Three-index conditions on a few orbitals: H₂SiAsH, (10e, 9o)

The model geometry is planar Cs, with these bond lengths in Å: Si–As 2.17; Si–H1 1.49; Si–H2 1.49; As–H3 1.53. Angles: H1–Si–As 122°, H2–Si–As 127°, H3–As–Si 89°. Dihedral: H1–Si–As–H3 180°. H is the Coulomb Hamiltonian of 10 electrons in the 9 natural orbitals of a ¹A′ CASSCF/cc-pVDZ solution, with 20 inner orbitals (15 a′, 5 a″) kept full. This finite model is defined by its integrals in double precision, and its lower bounds say nothing about the continuum.

Orbitals (Cs labels; main atomic weights):
1 (a′): σ(Si–As); As 4p 57%, As 4s 17%
2 (a′): σ(Si–H); Si 3s 29%, H1 1s 25%, H2 1s 24%
3 (a′): σ(Si–H); Si 3p 40%, H2 1s 25%, H1 1s 22%
4 (a′): σ(As–H3); As 4p 44%, H3 1s 41%
5 (a″): π(Si–As); As 4p 59%, Si 3p 40%
6 (a″): π*(Si–As); Si 3p 59%, As 4p 40%
7 (a′): σ*(Si–H2, As–H3); As 4p 34%, H3 1s 28%, Si 3s 15%
8 (a′): σ*(Si–H, As–H); Si 3s 25%, H1 1s 22%, H3 1s 16%
9 (a′): σ*(Si–H); Si 3p 50%, H1 1s 21%

The determinant Φ with occupations |222220000⟩ lies at −2524.8094 hartree. E is H's lowest singlet eigenvalue, in millihartree (mEh) from there, and −E will be called the correlation energy. On which orbitals must T1 and T2′ be imposed to mend the DQG lower bound?

Energy bounds are rounded outwards (lower ones down, upper ones up). The gaps and percentages that follow come from the printed numbers.

⟨H⟩ is linear in the one- and two-electron density matrices (the moments), so its minimum under conditions that every state obeys is a lower bound, here certified in interval arithmetic. The minimizing moments are called the optimum. With annihilators a, occupations n = a†a and their total N, ⟨B†B⟩ ≥ 0 for any linear combination B of monomials aa (D), a†a† (Q) or a†a (G). For aaa (T1) or a†aa (T2), the three-electron terms cancel in ⟨B†B + BB†⟩ ≥ 0. T2′ is ⟨B†B + CC†⟩ ≥ 0, where C is of type a†aa and B adds single annihilators to it. The moments are spin-invariant, and obey the sum rules ⟨X(N − 10)⟩ = ⟨XS_z⟩ = 0 for X = 1 or a†a.

Full CI (2,744 ¹A′ functions) gives a state Ψ with the leading weights |222220000⟩ 0.908, |222202000⟩ 0.045, |222020200⟩ 0.0055, |211220011⟩ 0.0042, |122211100⟩ 0.0041, |222020110⟩ 0.0032 and occupations 1.988, 1.981, 1.975, 1.968, 1.898, 0.107, 0.036, 0.029, 0.018. Ψ proves E ≤ −72.608 and is numerically exact, so a lower bound's gap to that is its own slack. DQG gives E ≥ −85.15 in 0.9 s, a gap of 12.542 mEh, or 17% of the correlation energy.

Restricted to k orbitals, T1 and T2′ are matrices with one row for each operator, or k(2k² − k + 1) spin-adapted rows. The DQG optimum, with (uncertified) occupations 1.977, 1.976, 1.971, 1.964, 1.888, 0.129, 0.041, 0.031, 0.025, violates them by over 10⁻⁵ on 2 of the 36 pairs, 40 of the 84 triples and 117 of the 126 quadruples of orbitals. An eigenvalue is the least value of a condition's mean square over B with coefficients of norm 1. Each line below adds the conditions on one of the most violated sets to DQG, or on all sets of a size at once, as separate matrices.
orbitals | rows | lowest eigenvalue | E ≥ | DQG gap closed
{1,5} | 14 | −0.00050 | −85.14 | 0.1%
{8,9} | 14 | −0.00004 | −85.15 | 0%
{1,6,8} | 48 | −0.0031 | −85.13 | 0.2%
{3,4,8} | 48 | −0.0022 | −85.11 | 0.3%
{4,7,8} | 48 | −0.0021 | −85.12 | 0.2%
{1,5,6,8} | 116 | −0.0050 | −84.94 | 1.7%
{1,2,5,9} | 116 | −0.0048 | −84.93 | 1.8%
{1,2,6,8} | 116 | −0.0046 | −85.10 | 0.4%
{1,3,6,8} | 116 | −0.0046 | −85.10 | 0.4%
all pairs | 504 | – | −85.14 | 0.1%
all triples | 4032 | – | −84.76 | 3.1%

Now grow the best of those quadruples, 1 [σ(Si–As)], 2 [σ(Si–H)], 5 [π(Si–As)] and 9 [σ*(Si–H)], by adding each time the orbital that exposes the lowest eigenvalue. The DQG optimum violates T2′ on the set. Take B₁ = a†₁↓a₉↓a₅↑, B₂ = a†₅↓a₉↓a₁↑ and B₃ = a†₅↓a₉↓a₂↑ (braces are anticommutators).
rounded mean of | Ψ | DQG
{B₁†, B₁} = (1−n₁↓)n₅↑n₉↓ + n₁↓(1−n₅↑)(1−n₉↓) = n₁↓ − n₁↓n₅↑ − n₁↓n₉↓ + n₅↑n₉↓ | 0.0484 | 0.0530
{B₂†, B₂} = n₁↑(1−n₅↓)n₉↓ + (1−n₁↑)n₅↓(1−n₉↓) | 0.0043 | 0.0024
{B₃†, B₃} = n₂↑(1−n₅↓)n₉↓ + (1−n₂↑)n₅↓(1−n₉↓) | 0.0061 | 0.0023
{B₁†, B₂} = −[n₉↓ + (1−n₉↓)]a†₅↑a†₅↓a₁↓a₁↑ = −a†₅↑a†₅↓a₁↓a₁↑ | −0.0100 | −0.0122
{B₁†, B₃} = [n₉↓ + (1−n₉↓)]a†₅↑a†₅↓a₂↑a₁↓ = a†₅↑a†₅↓a₂↑a₁↓ | 0.0018 | 0.0031
{B₂†, B₃} = [(1−n₅↓)n₉↓ − n₅↓(1−n₉↓)]a†₁↑a₂↑ = −(n₅↓ − n₉↓)a†₁↑a₂↑ | 0.0005 | 0.0016
For B = B₁ + 3B₂ − 2B₃, the last column gives ⟨B†B + BB†⟩ = 0.0530 + 9×0.0024 + 4×0.0023 − 6×0.0122 − 4×0.0031 − 12×0.0016 = −0.0210, against 0.0383 in Ψ. With 116 rows on {1,2,5,9} (0.6 s), E ≥ −84.93: 1.8% of the DQG gap is closed.

Adding orbital 3, 4, 6, 7 or 8 would expose an eigenvalue of −0.0026, −0.0033, −0.0026, −0.0014 or −0.0026, so 4 [σ(As–H3)] is next. The previous optimum violates T2′ on the enlarged set. Take B₁ = a†₁↓a₅↑a₂↑, B₂ = a†₂↓a₅↑a₁↑ and B₃ = a†₄↓a₅↑a₄↑.
rounded mean of | Ψ | optimum
{B₁†, B₁} = (1−n₁↓)n₂↑n₅↑ + n₁↓(1−n₂↑)(1−n₅↑) = n₁↓ − n₁↓n₂↑ − n₁↓n₅↑ + n₂↑n₅↑ | 0.00417 | 0.00636
{B₂†, B₂} = n₁↑(1−n₂↓)n₅↑ + (1−n₁↑)n₂↓(1−n₅↑) | 0.00869 | 0.00397
{B₃†, B₃} = n₄↑(1−n₄↓)n₅↑ + (1−n₄↑)n₄↓(1−n₅↑) | 0.00381 | 0.00209
{B₁†, B₂} = −[n₅↑ + (1−n₅↑)]a†₂↑a†₂↓a₁↓a₁↑ = −a†₂↑a†₂↓a₁↓a₁↑ | −0.00149 | −0.00359
{B₁†, B₃} = [n₅↑ + (1−n₅↑)]a†₂↑a†₄↓a₄↑a₁↓ = a†₂↑a†₄↓a₄↑a₁↓ | −0.00017 | −0.00139
{B₂†, B₃} = [n₅↑ + (1−n₅↑)]a†₁↑a†₄↓a₄↑a₂↓ = a†₁↑a†₄↓a₄↑a₂↓ | −0.00017 | −0.00139
For B = 2B₁ + 3B₂ + 3B₃, the last column gives ⟨B†B + BB†⟩ = 4×0.00636 + 9×0.00397 + 9×0.00209 − 12×0.00359 − 12×0.00139 − 18×0.00139 = −0.00480, against 0.10620 in Ψ. With 230 rows on {1,2,4,5,9} (0.7 s), E ≥ −84.79: 2.9% of the DQG gap is closed.

Adding orbital 3, 6, 7 or 8 would expose an eigenvalue of −0.0048, −0.0035, −0.0034 or −0.0043, so 3 [σ(Si–H)] is next. The previous optimum violates T1 on the enlarged set. Take B₁ = a₉↑a₅↓a₅↑, B₂ = a₉↑a₂↓a₂↑, B₃ = a₉↑a₁↓a₁↑ and B₄ = a₉↑a₃↓a₃↑.
rounded mean of | Ψ | optimum
{B₁†, B₁} = n₅↑n₅↓n₉↑ + (1−n₅↑)(1−n₅↓)(1−n₉↑) = 1 − n₅↑ − n₅↓ − n₉↑ + n₅↑n₅↓ + n₅↑n₉↑ + n₅↓n₉↑ | 0.05440 | 0.05165
{B₂†, B₂} = n₂↑n₂↓n₉↑ + (1−n₂↑)(1−n₂↓)(1−n₉↑) | 0.00738 | 0.00964
{B₃†, B₃} = n₁↑n₁↓n₉↑ + (1−n₁↑)(1−n₁↓)(1−n₉↑) | 0.01119 | 0.00881
{B₄†, B₄} = n₃↑n₃↓n₉↑ + (1−n₃↑)(1−n₃↓)(1−n₉↑) | 0.00665 | 0.00319
{B₁†, B₂} = [n₉↑ + (1−n₉↑)]a†₅↑a†₅↓a₂↓a₂↑ = a†₅↑a†₅↓a₂↓a₂↑ | 0.00292 | 0.01085
{B₁†, B₃} = [n₉↑ + (1−n₉↑)]a†₅↑a†₅↓a₁↓a₁↑ = a†₅↑a†₅↓a₁↓a₁↑ | 0.00997 | 0.01239
{B₁†, B₄} = [n₉↑ + (1−n₉↑)]a†₅↑a†₅↓a₃↓a₃↑ = a†₅↑a†₅↓a₃↓a₃↑ | 0.00121 | −0.00127
{B₂†, B₃} = [n₉↑ + (1−n₉↑)]a†₂↑a†₂↓a₁↓a₁↑ = a†₂↑a†₂↓a₁↓a₁↑ | 0.00149 | 0.00359
{B₂†, B₄} = [n₉↑ + (1−n₉↑)]a†₂↑a†₂↓a₃↓a₃↑ = a†₂↑a†₂↓a₃↓a₃↑ | 0.00440 | 0.00474
{B₃†, B₄} = [n₉↑ + (1−n₉↑)]a†₁↑a†₁↓a₃↓a₃↑ = a†₁↑a†₁↓a₃↓a₃↑ | 0.00165 | 0.00247
For B = B₁ − 2B₂ − B₃ + 4B₄, the last column gives ⟨B†B + BB†⟩ = 0.05165 + 4×0.00964 + 0.00881 + 16×0.00319 − 4×0.01085 − 2×0.01239 − 8×0.00127 + 4×0.00359 − 16×0.00474 − 8×0.00247 = −0.00952, against 0.10193 in Ψ.
The previous optimum violates T2′ on the enlarged set. Take B₁ = a†₅↓a₃↑a₂↑, B₂ = a†₂↓a₅↑a₃↑ and B₃ = a†₃↓a₅↑a₂↑.
rounded mean of | Ψ | optimum
{B₁†, B₁} = n₂↑n₃↑(1−n₅↓) + (1−n₂↑)(1−n₃↑)n₅↓ = n₅↓ + n₂↑n₃↑ − n₂↑n₅↓ − n₃↑n₅↓ | 0.0492 | 0.0472
{B₂†, B₂} = (1−n₂↓)n₃↑n₅↑ + n₂↓(1−n₃↑)(1−n₅↑) | 0.0051 | 0.0056
{B₃†, B₃} = n₂↑(1−n₃↓)n₅↑ + (1−n₂↑)n₃↓(1−n₅↑) | 0.0082 | 0.0051
{B₁†, B₂} = [n₃↑ + (1−n₃↑)]a†₂↑a†₂↓a₅↓a₅↑ = a†₂↑a†₂↓a₅↓a₅↑ | 0.0029 | 0.0109
{B₁†, B₃} = −[n₂↑ + (1−n₂↑)]a†₃↑a†₃↓a₅↓a₅↑ = −a†₃↑a†₃↓a₅↓a₅↑ | −0.0012 | 0.0013
{B₂†, B₃} = −[n₅↑ + (1−n₅↑)]a†₃↑a†₃↓a₂↓a₂↑ = −a†₃↑a†₃↓a₂↓a₂↑ | −0.0044 | −0.0047
For B = B₁ − 3B₂ − 2B₃, the last column gives ⟨B†B + BB†⟩ = 0.0472 + 9×0.0056 + 4×0.0051 − 6×0.0109 − 4×0.0013 − 12×0.0047 = −0.0090, against 0.0625 in Ψ. With 402 rows on {1,2,3,4,5,9} (1.1 s), E ≥ −84.25: 7.2% of the DQG gap is closed.

Adding orbital 6, 7 or 8 would expose an eigenvalue of −0.0061, −0.0064 or −0.0097, so 8 [σ*(Si–H, As–H)] is next. The previous optimum violates T1 on the enlarged set. Take B₁ = a₉↓a₄↑a₂↑ and B₂ = a₈↓a₄↑a₃↑.
rounded mean of | Ψ | optimum
{B₁†, B₁} = n₂↑n₄↑n₉↓ + (1−n₂↑)(1−n₄↑)(1−n₉↓) = 1 − n₂↑ − n₄↑ − n₉↓ + n₂↑n₄↑ + n₂↑n₉↓ + n₄↑n₉↓ | 0.0049 | 0.0043
{B₂†, B₂} = n₃↑n₄↑n₈↓ + (1−n₃↑)(1−n₄↑)(1−n₈↓) | 0.0049 | 0.0029
{B₁†, B₂} = [n₄↑ + (1−n₄↑)]a†₂↑a†₉↓a₈↓a₃↑ = a†₂↑a†₉↓a₈↓a₃↑ | −0.0038 | −0.0047
In the last column the cross term's size exceeds the Cauchy–Schwarz limit √(0.0043×0.0029) = 0.0035. For B = B₁ + B₂, ⟨B†B + BB†⟩ = 0.0043 + 0.0029 − 2×0.0047 = −0.0022, against 0.0022 in Ψ.
The previous optimum violates T2′ on the enlarged set. Take B₁ = a†₂↓a₉↓a₅↑, B₂ = a†₅↓a₈↓a₄↑, B₃ = a†₅↓a₈↓a₃↑ and B₄ = a†₅↓a₉↓a₂↑, with {B₁†, B₂} = {B₁†, B₃} = 0.
rounded mean of | Ψ | optimum
{B₁†, B₁} = (1−n₂↓)n₅↑n₉↓ + n₂↓(1−n₅↑)(1−n₉↓) = n₂↓ − n₂↓n₅↑ − n₂↓n₉↓ + n₅↑n₉↓ | 0.05201 | 0.05115
{B₂†, B₂} = n₄↑(1−n₅↓)n₈↓ + (1−n₄↑)n₅↓(1−n₈↓) | 0.01134 | 0.00837
{B₃†, B₃} = n₃↑(1−n₅↓)n₈↓ + (1−n₃↑)n₅↓(1−n₈↓) | 0.00793 | 0.00590
{B₄†, B₄} = n₂↑(1−n₅↓)n₉↓ + (1−n₂↑)n₅↓(1−n₉↓) | 0.00609 | 0.00514
{B₁†, B₄} = −[n₉↓ + (1−n₉↓)]a†₅↑a†₅↓a₂↓a₂↑ = −a†₅↑a†₅↓a₂↓a₂↑ | −0.00292 | −0.00919
{B₂†, B₃} = [(1−n₅↓)n₈↓ − n₅↓(1−n₈↓)]a†₄↑a₃↑ = −(n₅↓ − n₈↓)a†₄↑a₃↑ | −0.00078 | −0.00091
{B₂†, B₄} = [(1−n₅↓) + n₅↓]a†₄↑a†₈↓a₉↓a₂↑ = a†₄↑a†₈↓a₉↓a₂↑ | −0.00170 | −0.00155
{B₃†, B₄} = [(1−n₅↓) + n₅↓]a†₃↑a†₈↓a₉↓a₂↑ = a†₃↑a†₈↓a₉↓a₂↑ | −0.00376 | −0.00469
For B = B₁ + B₂ + 3B₃ + 4B₄, the last column gives ⟨B†B + BB†⟩ = 0.05115 + 0.00837 + 9×0.00590 + 16×0.00514 − 8×0.00919 − 6×0.00091 − 8×0.00155 − 24×0.00469 = −0.00908, against 0.10028 in Ψ. With 644 rows on {1,2,3,4,5,8,9} (2.2 s), E ≥ −82.61: 20% of the DQG gap is closed.

Adding orbital 6 or 7 would expose an eigenvalue of −0.0076 or −0.0091, so 7 [σ*(Si–H2, As–H3)] is next. With 968 rows on {1,2,3,4,5,7,8,9} (6.7 s), E ≥ −77.25: 63% of the DQG gap is closed.

Orbital 6 [π*(Si–As)] comes last. With 1,386 rows on {1,2,3,4,5,6,7,8,9} (13 s), E ≥ −72.823: 98% of the DQG gap is closed, and 0.215 mEh (0.30% of the correlation energy) is left.

So 8 of the 9 orbitals, with 70% of the rows, bring 64% of what all 9 gain.